The C2–C3 π bond order in p-xylylene from energy bounds alone

p-Xylylene, C₈H₈, is the planar ring C(CH₂)–CH–CH–C(CH₂)–CH–CH, numbered 1 to 6 in that order, with C7 on C1 and C8 on C4. The ring atoms lie on a circle in the yz plane, with z pointing from its centre to C1 and numbers increasing from +z towards +y, and outside bonds are radial (120° angles within substituents). Its bonds, and their symmetric copies, are C1–C2 = 1.46, C2–C3 = 1.36, C1–C7 = 1.36 and C–H = 1.09 Å. Ĥ is the Coulomb Hamiltonian of 8 π electrons (48 more are frozen) in 8 orbitals: π₁² π₂² π₃² π₄² of Hartree–Fock (RHF) in cc-pVDZ, and the 4 virtual π combinations closest to the STO-3G space. Its rounded integrals define a finite-basis problem, not the continuum one. Energies are in mEh, with totals counted from E(RHF) = −307.572 Eh. The Fock levels are π₁ −508 (17% each on C1 and C4), π₂ −406 (25% each on C1 and C4), π₃ −363, π₄ −267 (27% each on C7 and C8), π₅ 145 (25% each on C7 and C8), π₆ 267, π₇ 329 (27% each on C1 and C4) and π₈ 476 (18% each on C1 and C4). Percentages are uncertified weights of orbitals on atoms and, below, of vectors in excitations i → a of the RHF determinant (only the largest are listed).

ψ is the lowest of 480 ¹Ag states (in D₂h), and A is the C2–C3 π bond order, ½(u†v + v†u) summed over spin, for their atomic p_x orbitals u and v, averaged over its D₂h images. Operators are projected on these states. Atomic orbitals are the valence STO-3G functions, projected on the active orbitals and Löwdin-orthogonalized. Enclose ⟨A⟩ in ψ from the concavity of the lowest energy of Ĥ + λA, using a sharp floor under the second level and these trial states, found anew at each λ in fixed orbitals: Ritz vectors in the Hartree–Fock determinant's Krylov spaces. Bounds are rounded outwards. Widths are taken from the printed bounds; other table entries, intermediate steps and diagnostics use unrounded values.

As exceptions, the worked example's bounds on ⟨A⟩, its δ, each λ* and ratios quoted in the text come from the printed numbers. The Ritz bound U is rounded up, and Temple's L down.

Shell by shell, RHF gives 2×0.1407 (π₁) − 2×0.0241 (π₂) + 2×0.2500 (π₃) + 2×0.0846 (π₄) ≈ 0.902. A's spectrum lies between A₋ = −1 and A₊ = 1. With ψ as a trial state, the lowest ¹Ag level of Ĥ + λ(A − 0.9) obeys E₀(λ) ≤ E₀(0) + λ(⟨A⟩ − 0.9). So ⟨A⟩ is enclosed by a Ritz bound U ≥ E₀(0) and Temple's L = E − σ²/(β − E) ≤ E₀(±λ), where E and σ are a trial state's mean energy and spread. β is the second level (at λ = 0, 30% π₄² → π₅²) rounded down, and is proved by an untimed Cholesky factorization after lifting the lowest state. λ is in mEh.

Krylov 4 (4 functions) has U = −100.71. At λ = 100, L = −107.759 − 37.464²/(124 + 107.759) ≈ −113.82, so ⟨A⟩ ≥ 0.9 + (−113.82 + 100.71)/100 ≈ 0.76. At λ = −200, L = −93.324 − 29.724²/(196 + 93.324) ≈ −96.38, so ⟨A⟩ ≤ 0.9 + (−100.71 + 96.38)/200 ≈ 0.88.
λ | E | σ | β | L | ⟨A⟩
−1000 | −109.44 | 41.8 | 260 | −114.17 | ≤ 0.92
−500 | −93.21 | 33.3 | 237 | −96.57 | ≤ 0.90
−200 | −93.32 | 29.7 | 196 | −96.38 | ≤ 0.88
−100 | −96.07 | 30.1 | 177 | −99.39 | ≤ 0.89
−50 | −98.13 | 30.9 | 165 | −101.77 | ≤ 0.93
0 | −100.71 | 32.4 | 153 | −104.86 | –
20 | −101.91 | 33.2 | 148 | −106.32 | ≥ 0.61
50 | −103.89 | 34.6 | 139 | −108.82 | ≥ 0.73
100 | −107.76 | 37.5 | 124 | −113.82 | ≥ 0.76
200 | −117.98 | 45.8 | 86 | −128.26 | ≥ 0.76
500 | −181.35 | 98.9 | −132 | −379.42 | ≥ 0.34

Summed over excited states, the uncertified curvature −E₀″(0) is χ = 2×0.0906²/255 (30% π₄² → π₅²) + 2×0.0892²/665 (11% π₃² → π₅²) + 2×0.0952²/686 (16% π₃² → π₆²) + 2×0.101²/725 (23% π₂ → π₈) + … ≈ 0.000270. If the uncertainty δ = U − L(0) = 4.15 and χ stayed constant, ±λ would give a width of 2δ/λ + χλ, which is least, 0.095, at λ* = √(8.30/0.000270) ≈ 180. Of the actual 0.12, rounding aside, about 50% comes from the errors of L, 34% from curvature and the rest from the error of U. Upper bounds E cannot replace L: doing so at λ = ±20 would claim [0.8402, 0.8450], and miss the true 0.8381.

For each trial space, trying round λ in a range set by λ*, the excitation gap and A's spread, and with the width in units of 0.0642, the distance from RHF's 0.9023 to the uncertified true 0.8381:
trial | dimension | ms each | δ | λ* | best λ tried | lower | upper | width
RHF | 1 | <0.1 | 480 | 1900 | 200, −2000 | A₋ | A₊ | 31
Krylov 2 | 2 | 0.6 | 66 | 700 | 200, −1000 | 0.30 | 0.99 | 11
Krylov 4 | 4 | 1 | 4.2 | 180 | 100, −200 | 0.76 | 0.88 | 1.9
Krylov 6 | 6 | 1 | 0.54 | 63 | ±50 | 0.817 | 0.854 | 0.58
Krylov 8 | 8 | 2 | 0.098 | 27 | ±20 | 0.829 | 0.846 | 0.26
Krylov 12 | 12 | 3 | 0.0016 | 3.4 | ±5 | 0.8370 | 0.8391 | 0.033

From Krylov 4 to Krylov 12, δ shrinks 2600-fold and the width 57-fold. The RHF value, 0.90229, is first excluded by Krylov 4, and Krylov 12 proves that correlation in this space lowers ⟨A⟩ by 0.0631 to 0.0653. Of the uncertified shift, −0.0642, changes of occupation (chiefly π₂ −0.062, π₃ −0.072, π₄ −0.125, π₅ +0.134 and π₆ +0.071) supply −0.0667. The other 0.0025 is off-diagonal, A_pq times the density matrix, with its largest terms from π₄–π₇ (2×0.0457×0.00772 ≈ 0.00071), π₂–π₈ (2×0.0572×0.00566 ≈ 0.00065) and π₁–π₇ (2×0.0590×0.00462 ≈ 0.00055).